Local energies for the spin-1/2 XXZ model on a graph of eight sites and 15 bonds

The bonds ⟨ij⟩ are 1–2, 1–3, 1–4, 2–3, 2–4, 2–5, 3–4, 3–5, 4–5, 5–6, 5–7, 5–8, 6–7, 6–8, 7–8. H = Σ J [Δ SᵢᶻSⱼᶻ − SᵢˣSⱼˣ − SᵢʸSⱼʸ], in the sector whose total Sᶻ is N below its maximum. Enclose the lowest eigenvalue E₀ for
  (a) N = 4; J = 4; Δ = 2
  (b) N = 4; J = 4; Δ = 4
  (c) N = 4; J = 4; Δ = 0

Bounds are rounded outwards (lower ones down, upper ones up). Percentages come from the rounded numbers as printed.

(a) No off-diagonal element is positive, so by Perron–Frobenius some ground state is nonnegative and has every symmetry. Up to the site permutations (2 3 4), (2 3), (6 7) and (6 8), and flipping all spins, the amplitudes (with their weights) are ψ₁ on ↓↓↓↓↑↑↑↑ (2), ψ₂ on ↓↓↓↑↓↑↑↑ (6), ψ₃ on ↓↓↓↑↑↓↑↑ (18), ψ₄ on ↓↓↑↑↓↓↑↑ (18), ψ₅ on ↓↓↑↑↑↓↓↑ (18), ψ₆ on ↓↑↑↑↓↓↓↑ (6), ψ₇ on ↓↑↑↑↑↓↓↓ (2). The weight w counts the configurations that share an amplitude. H is symmetric for the squared norm Σ wψ², and ⟨H⟩ = Σ wψ(Hψ)/Σ wψ². On the amplitudes, H acts as
  (Hψ)₁ = 18ψ₁ − 6ψ₂
  (Hψ)₂ = −2ψ₁ − 2ψ₂ − 6ψ₃ − 2ψ₇
  (Hψ)₃ = −2ψ₂ − 10ψ₃ − 4ψ₄ − 2ψ₆
  (Hψ)₄ = −4ψ₃ − 18ψ₄ − 8ψ₅
  (Hψ)₅ = −8ψ₄ − 14ψ₅ − 2ψ₆
  (Hψ)₆ = −6ψ₃ − 6ψ₅ − 10ψ₆ − 2ψ₇
  (Hψ)₇ = −6ψ₂ − 6ψ₆ + 6ψ₇
The row sums are 12, −12, −18, −30, −24, −24, −6, so E₀ ≥ −30 (Gershgorin).

For any positive ψ, the lowest level is a weighted average of the entry-by-entry ratios Hψ/ψ, as the overlap of ψ with that nonnegative ground state shows. So the least ratio is a lower bound (Barta), while ⟨H⟩ is an upper bound. ψ = (1, 1, 2, 4, 3, 2, 1) gives Hψ = (12, −18, −42, −104, −78, −52, −12), with ratios 12, −18, −21, −26, −26, −26, −12. The least gives E₀ ≥ −26, and ⟨H⟩ = (24 − 108 − 1512 − 7488 − 4212 − 624 − 24)/(2 + 6 + 72 + 288 + 162 + 24 + 2) = −3486/139 ≤ −25.0791.

ψ = (1, 1, 3, 9, 7, 4, 1) gives Hψ = (12, −24, −76, −230, −178, −102, −24), with ratios of about 12, −24, −25.33, −25.56, −25.43, −25.5, −24. The least gives E₀ ≥ −230/9 ≥ −25.5556, and ⟨H⟩ = (24 − 144 − 4104 − 37260 − 22428 − 2448 − 48)/(2 + 6 + 162 + 1458 + 882 + 96 + 2) = −8301/326 ≤ −25.4631.

ψ = (2, 9, 29, 88, 68, 39, 10) gives Hψ = (−18, −216, −738, −2244, −1734, −992, −228), with ratios of about −9, −24, −25.45, −25.5, −25.5, −25.44, −22.8. The least gives E₀ ≥ −51/2 = −25.5, and ⟨H⟩ = (−72 − 11664 − 385236 − 3554496 − 2122416 − 232128 − 4560)/(8 + 486 + 15138 + 139392 + 83232 + 9126 + 200) ≤ −25.4888.

Hence −25.5 ≤ E₀ ≤ −25.4888, a gap of 0.072% of the trial energy's depth below the best unsymmetrized configuration (at −10). Numerically (uncertified) E₀ ≈ −25.4896, so the lower bound has 93% of the slack.

(b) Now
  (Hψ)₁ = 36ψ₁ − 6ψ₂
  (Hψ)₂ = −2ψ₁ − 6ψ₃ − 2ψ₇
  (Hψ)₃ = −2ψ₂ − 12ψ₃ − 4ψ₄ − 2ψ₆
  (Hψ)₄ = −4ψ₃ − 28ψ₄ − 8ψ₅
  (Hψ)₅ = −8ψ₄ − 20ψ₅ − 2ψ₆
  (Hψ)₆ = −6ψ₃ − 6ψ₅ − 16ψ₆ − 2ψ₇
  (Hψ)₇ = −6ψ₂ − 6ψ₆ + 12ψ₇
The row sums are 30, −10, −20, −40, −30, −30, 0, so E₀ ≥ −40.

ψ = (1, 1, 1, 3, 2, 2, 1) gives Hψ = (30, −10, −30, −104, −68, −52, −6), with ratios of about 30, −10, −30, −34.67, −34, −26, −6. The least gives E₀ ≥ −104/3 ≥ −34.6667, and ⟨H⟩ = (60 − 60 − 540 − 5616 − 2448 − 624 − 12)/(2 + 6 + 18 + 162 + 72 + 24 + 2) = −420/13 ≤ −32.3076.

ψ = (1, 1, 2, 8, 5, 3, 1) gives Hψ = (30, −16, −64, −272, −170, −92, −12), with ratios of about 30, −16, −32, −34, −34, −30.67, −12. The least gives E₀ ≥ −34, and ⟨H⟩ = (60 − 96 − 2304 − 39168 − 15300 − 1656 − 24)/(2 + 6 + 72 + 1152 + 450 + 54 + 2) ≤ −33.6524.

ψ = (1, 4, 17, 79, 49, 23, 4) gives Hψ = (12, −112, −574, −2672, −1658, −772, −114), with ratios of about 12, −28, −33.76, −33.82, −33.84, −33.57, −28.5. The least gives E₀ ≥ −1658/49 ≥ −33.8368, and ⟨H⟩ = (24 − 2688 − 175644 − 3799584 − 1462356 − 106536 − 912)/(2 + 96 + 5202 + 112338 + 43218 + 3174 + 32) ≤ −33.8146.

Hence −33.8368 ≤ E₀ ≤ −33.8146, a gap of 0.16% of the trial energy's depth below the best unsymmetrized configuration (at −20). Numerically E₀ ≈ −33.8160, so the lower bound has 94% of the slack.

(c) Now
  (Hψ)₁ = −6ψ₂
  (Hψ)₂ = −2ψ₁ − 4ψ₂ − 6ψ₃ − 2ψ₇
  (Hψ)₃ = −2ψ₂ − 8ψ₃ − 4ψ₄ − 2ψ₆
  (Hψ)₄ = −4ψ₃ − 8ψ₄ − 8ψ₅
  (Hψ)₅ = −8ψ₄ − 8ψ₅ − 2ψ₆
  (Hψ)₆ = −6ψ₃ − 6ψ₅ − 4ψ₆ − 2ψ₇
  (Hψ)₇ = −6ψ₂ − 6ψ₆
The row sums are −6, −14, −16, −20, −18, −18, −12, so E₀ ≥ −20.

ψ = (1, 2, 3, 5, 5, 4, 2) gives Hψ = (−12, −32, −56, −92, −88, −68, −36), with ratios of about −12, −16, −18.67, −18.4, −17.6, −17, −18. The least gives E₀ ≥ −56/3 ≥ −18.6667, and ⟨H⟩ = (−24 − 384 − 3024 − 8280 − 7920 − 1632 − 144)/(2 + 24 + 162 + 450 + 450 + 96 + 8) = −2676/149 ≤ −17.9597.

ψ = (2, 6, 11, 18, 17, 13, 7) gives Hψ = (−36, −108, −198, −324, −306, −234, −114), with ratios of about −18, −18, −18, −18, −18, −18, −16.29. The least gives E₀ ≥ −18, and ⟨H⟩ = (−144 − 3888 − 39204 − 104976 − 93636 − 18252 − 1596)/(8 + 216 + 2178 + 5832 + 5202 + 1014 + 98) ≤ −17.9884.

Hence −18 ≤ E₀ ≤ −17.9884, a gap of 0.064% of the trial energy's depth below the best unsymmetrized configuration (at 0). Numerically E₀ ≈ −17.9897, so the lower bound has 89% of the slack.